Freezing one spin at a time: a lower bound for a 12-site piece of the triangular lattice in the Hubbard model

The sites, with one orbital each, lie on a triangular grid:

 1   2   3
       4   5   6   7
             8   9  10
          11  12

The 19 nearest-neighbour bonds are 1–2–…–7, 8–9–10, 11–12, 2–4, 3–5, 5–8, 6–8, 6–9, 7–9, 7–10, 8–11, 8–12 and 9–12. The Hamiltonian is H = −t Σ hᵢⱼ + U Σ nᵢ↑nᵢ↓, where hᵢⱼ = Σσ (c†ᵢσ cⱼσ + h.c.) hops along a bond. Here t = −1 and U = 6, so energies are in units of |t|.

We bound E₀, the lowest energy of this finite lattice model with six electrons, from below using only 12×12 matrices.

Bounds are rounded outwards (lower ones down, upper ones up), unless marked “about”. Gaps and percentages come from the printed numbers.

The one-electron levels are −2.195, −1.774, −1.720, −1.196, −1, −0.694, −0.542, 0.267, 0.977, 1.605, 2.586 and 3.685, so six free electrons close a shell below a gap of 0.524. Minimizing the one-body part and the interaction separately gives about −11.38. From above, the best determinant found, with Sᶻ = 3, gives −8.578 and a Lanczos vector of spin 0 over 48,400 determinants gives E₀ ≤ −9.102, a correlation energy of 0.524.

Every multiplet has a state with three electrons of each spin. Write H = H↑ + H↓, where H↑ has the up spins' one-body terms and half of the interaction. The down electrons don't move in H↑ (a Falicov–Kimball model), so its minimum is found by freezing them on three sites, raising those by 3, and filling the lowest three levels. H↓ has the same minimum. There are 220 patterns, in 175 symmetry classes, and all were bounded in interval arithmetic in <0.01 s. These are the lowest eight and the highest two. A bond is cut if just one of its ends holds a frozen electron.

frozen on | equivalent patterns | bonds cut | moving electrons there | energy ≥
{1, 2, 3} | 2 | 3 | 0.02 | −5.3623
{1, 3, 10} | 2 | 6 | 0.03 | −5.3403
{1, 3, 11} | 2 | 6 | 0.04 | −5.3017
{1, 2, 10} | 1 | 4 | 0.03 | −5.2782
{1, 10, 11} | 1 | 5 | 0.05 | −5.2508
{1, 3, 4} | 1 | 5 | 0.05 | −5.2430
{1, 3, 7} | 2 | 7 | 0.04 | −5.2398
{1, 2, 11} | 1 | 4 | 0.04 | −5.2325
{5, 6, 9} | 1 | 9 | 0.17 | −4.1596
{2, 5, 9} | 1 | 12 | 0.15 | −4.1452

With {1, 2, 3} frozen, the filled levels are −2.091, −1.773 and −1.498, and the next is −0.856. No pattern cuts fewer than its three bonds. Before rounding, the filled levels add up to the table's first energy, so E₀ ≥ 2×(−5.3623) = −10.7246. That closes 29% of the distance from −11.38 to the upper bound and leaves 310% of the correlation energy.

Nothing yet makes the frozen and the moving electrons share one density, as the two spins do at Sᶻ = 0 in any multiplet. Adding Σ wᵢ(nᵢ↑ − nᵢ↓) to H↑ and subtracting it from H↓ leaves H unchanged, and keeps the halves mirror images. A moving electron now pays wᵢ and a frozen one −wᵢ. The table gives mean densities per spin and site for the pattern above, each rounded on its own, and tuned values of w, with w₁ = 0.

equivalent sites | frozen | moving | trial state | w
1 | 1 | 0.0006 | 0.12 | 0
2 | 1 | 0.01 | 0.27 | 0.34
3, 4 | 1/2 | 0.09 | 0.15 | 0.09
5 | 0 | 0.44 | 0.27 | 0.41
6 | 0 | 0.42 | 0.29 | 0.36
7 | 0 | 0.30 | 0.32 | 0.25
8 | 0 | 0.50 | 0.32 | 0.32
9 | 0 | 0.45 | 0.34 | 0.45
10 | 0 | 0.14 | 0.24 | 0.12
11 | 0 | 0.18 | 0.26 | 0.2
12 | 0 | 0.38 | 0.28 | 0.19

lowest patterns now | bonds cut | filled levels' sum ≥ | Σw over the pattern | energy ≥
{6, 7, 8} | 8 | −3.9807 | 0.93 | −4.9107
{3, 5, 7} | 8 | −4.1605 | 0.75 | −4.9105
{6, 7, 11} | 7 | −4.0984 | 0.81 | −4.9084
{2, 9, 12} | 9 | −3.9262 | 0.98 | −4.9062
{9, 11, 12} | 6 | −4.0657 | 0.84 | −4.9057
{3, 5, 8} | 8 | −4.0853 | 0.82 | −4.9053

So E₀ ≥ 2×(−4.9107) = −9.8214, and the gap shrinks by 56%, to 137% of the correlation energy. For other U and electron numbers N the same steps give:

U | N | a lowest pattern at w = 0 | bonds cut | E₀ ≥ | with tuned w | E₀ ≤ (determinant)
−4 | 6 | {5, 8, 9} | 10 | −18.414 | −17.967 | −16.734
0.5 | 6 | {1, 3, 4} | 5 | −11.224 | −10.978 | −10.922
2 | 6 | {1, 3, 10} | 6 | −10.947 | −10.253 | −9.633
4 | 6 | {1, 2, 3} | 3 | −10.777 | −9.932 | −8.700
8 | 6 | {1, 2, 3} | 3 | −10.697 | −9.756 | −8.578
16 | 6 | {1, 2, 3} | 3 | −10.650 | −9.655 | −8.578
6 | 2 | {7} | 3 | −4.388 | −4.158 | −3.968
6 | 4 | {1, 12} | 4 | −7.835 | −7.537 | −6.932
6 | 8 | {1, 2, 10, 11} | 6 | −12.158 | −11.120 | −9.062
6 | 10 | {1, 7, 10, 11, 12} | 7 | −11.998 | −10.682 | −7.580
6 | 12 | {1, 2, 5, 6, 10, 12} | 13 | −7.871 | −7.322 | −4.761